Weighted clusters for the spin-1/2 Heisenberg model on a partly bond-decorated square-octagon lattice, J = (1, 1)

Spins 1/2 sit on the infinite square-octagon lattice with an extra site on each bond of one kind. Its 2D cell has eight sites (A1 to A4, B1 to B4), and A4(0,−1) is A4 shifted by (0,−1) cells. Each cell's ten bonds form two symmetry classes:
class 1, J₁ = 1: A1–B1, A1–B2, A2–B2, A2–B3, A3–B1, A3–B4, A4–B3, A4–B4 (making octagons)
class 2, J₂ = 1: A1–A4(0,−1), A2–A3(1,0) (original bonds, making dimers)
H = Σ J Sᵢ·Sⱼ counts each bond once, with ħ = 1. Bound the ground-state energy per site, e.

Bounds are rounded outwards (lower ones down, upper ones up). Gaps and percentages come from the printed numbers.

Let c₁, c₂ be the means of ⟨S·S⟩ over each class. Then e = c₁ + 0.25 c₂. Adding angular momenta shows 2c₁ ≥ −1 on a two-arm star (A1, B1, B2) and 2c₁ + c₂ ≥ −5/4 on a three-arm star (A1, B1, B2, A4(0,−1)). Multiplying by 0.25 and 0.25 and summing gives e ≥ −0.5625.

Any state bounds e from above. These repeat a unit along the given cell vectors, perhaps with commuting or disjoint gates on top, so that interval arithmetic can evaluate them on the infinite lattice.
optimized unit | repeated by | e ≤
16 unentangled spins | (1,1) (1,−1) | −0.3125 + 10⁻⁶
16 spins with 20 commuting gates exp(−iθSᶻSᶻ), one a bond, in local axes | (1,1) (1,−1) | −0.4562
one 16-site cluster | (1,1) (1,−1) | −0.4662
one 16-site cluster joined by three 4-site gates | (1,1) (1,−1) | −0.4792

For Anderson's cluster bound, spread one cell's total couplings, 8 for c₁ and 2 for c₂, over the matching terms in a cluster, to make an operator W. Averaged over its symmetry copies, ⟨W⟩ = 8e in the ground state, so e ≥ λ/8 for its lowest eigenvalue λ. The weights can be tuned, and other terms added with weights that cancel over equivalent places, since neither changes that average. These are six of 47 clusters tried with tuned weights, each the best trade-off of bound and simplicity in its size range, except V, picked as a weaker contrast:
I, a class-1 bond with its three neighbours: A1, B1, B2, A3, A4(0,−1)
II, a class-1 bond with its three neighbours and three further sites: A1, B1, B2, A3, A4(0,−1), B4, A2, A2(−1,0)
III, A1 with its three neighbours and seven further sites: A1, A4(0,−1), B1, B2, A2, A3, B3, B4, A4, A2(−1,0), A3(1,0)
IV, a class-1 octagon with its four neighbours: A1, B1, A3, B4, A4, B3, A2, B2, A1(0,1), A2(−1,0), A3(1,0), A4(0,−1)
V, a dodecagon: A1, B1, A3, A2(−1,0), B2(−1,0), A1(−1,0), A4(−1,−1), B3(−1,−1), A2(−1,−1), A3(0,−1), B4(0,−1), A4(0,−1)
VI, B1 with its two neighbours and eleven further sites: B1, A1, A3, B2, B4, A2, A4, B3, A2(−1,0), A4(0,−1), B2(−1,0), B4(0,−1), A1(0,1), A3(1,0)

The table has certified lower bounds on e, with the number of free weights in brackets. The gap is from a row's best bound to the best trial state's energy, relative to that energy's magnitude, 0.4792.
cluster | sites | bonds by class | equal weights | tuned weights | added pair terms | added four-site terms | gap | seconds
I | 5 | 3+1 | −0.5831 | −0.5375 (2) | −0.5351 (3) | −0.5351 (4) | 12% | <0.1
II | 8 | 5+2 | −0.5446 | −0.5129 (5) | −0.5043 (16) | −0.5031 (90) | 5.0% | 0.6
III | 11 | 8+3 | −0.5084 | −0.5030 (4) | −0.4995 (18) | not run | 4.2% | 0.4
IV | 12 | 8+4 | −0.4992 | none free | none free | none free | 4.2% | 0.1
V | 12 | 8+4 | −0.5729 | none free | none free | none free | 20% | 0.1
VI | 14 | 10+4 | −0.5466 | −0.4989 (5) | −0.4985 (25) | not run | 4.0% | 4
On VI, tuned weights close 71% of the gap from −0.5466 and added pair terms 0.59%. The 11 sites of III beat the 12 of V by 0.0734.

Number the sites of IV from 1 to 12. Equal weights put 1 for c₁ on 1–2, 1–8, 2–3, 3–4, 4–5, 5–6, 6–7, 7–8; 0.5 for c₂ on 1–12, 3–10, 5–9, 7–11. For total Sᶻ = 0, 1, 2, 3, 4, W's lowest levels are −3.9930, −3.9930, −3.9930, −3.1169, −1.6098, and no other sector goes below the least of them. Interval Cholesky factorization proves W ≥ −3.9931, so e ≥ −0.4992.

The best lower bound is the table's entry for VI with added pair terms, whose certificate isn't printed. So −0.4985 ≤ e ≤ −0.4792, which is 0.1667 to 0.1860 below the unentangled state's −0.3125. Quantum Monte Carlo on 800 sites at temperature 1/40 gives an uncertified −0.4848 ± 0.0001, 71% of the way from the lower bound to the upper.
uncertified mean | optimum of cluster VI | best trial state | difference × coefficient in e
c₁ | −0.4213 | −0.4169 | 0.0044
c₂ | −0.3085 | −0.2494 | 0.0148
The last column adds up to 0.0192, which differs from cluster VI's gap of 0.0193 owing to rounding.

Reusing cluster IV, without added terms, at other values of J₂ gives these bounds, beside its uncertified means:
J₂ | e ≥ | c₁ | c₂
0.25 | −0.4592 | −0.45 | −0.09
0.5 | −0.4677 | −0.45 | −0.18
0.75 | −0.4813 | −0.43 | −0.25
1.25 | −0.5205 | −0.41 | −0.37
1.5 | −0.5447 | −0.39 | −0.41
2 | −0.6001 | −0.36 | −0.48
Used as a trial state at another J₂, the original ground state has energy e + (0.25 c₂)(J₂ − 1), which can't be below that row's bound. Since e ≤ −0.4792, J₂ = 2 gives c₂ ≥ (−0.6001 + 0.4792)/0.25 ≥ −0.484 and J₂ = 0.25 gives c₂ ≤ (−0.4592 + 0.4792)/(−0.1875) ≤ −0.106.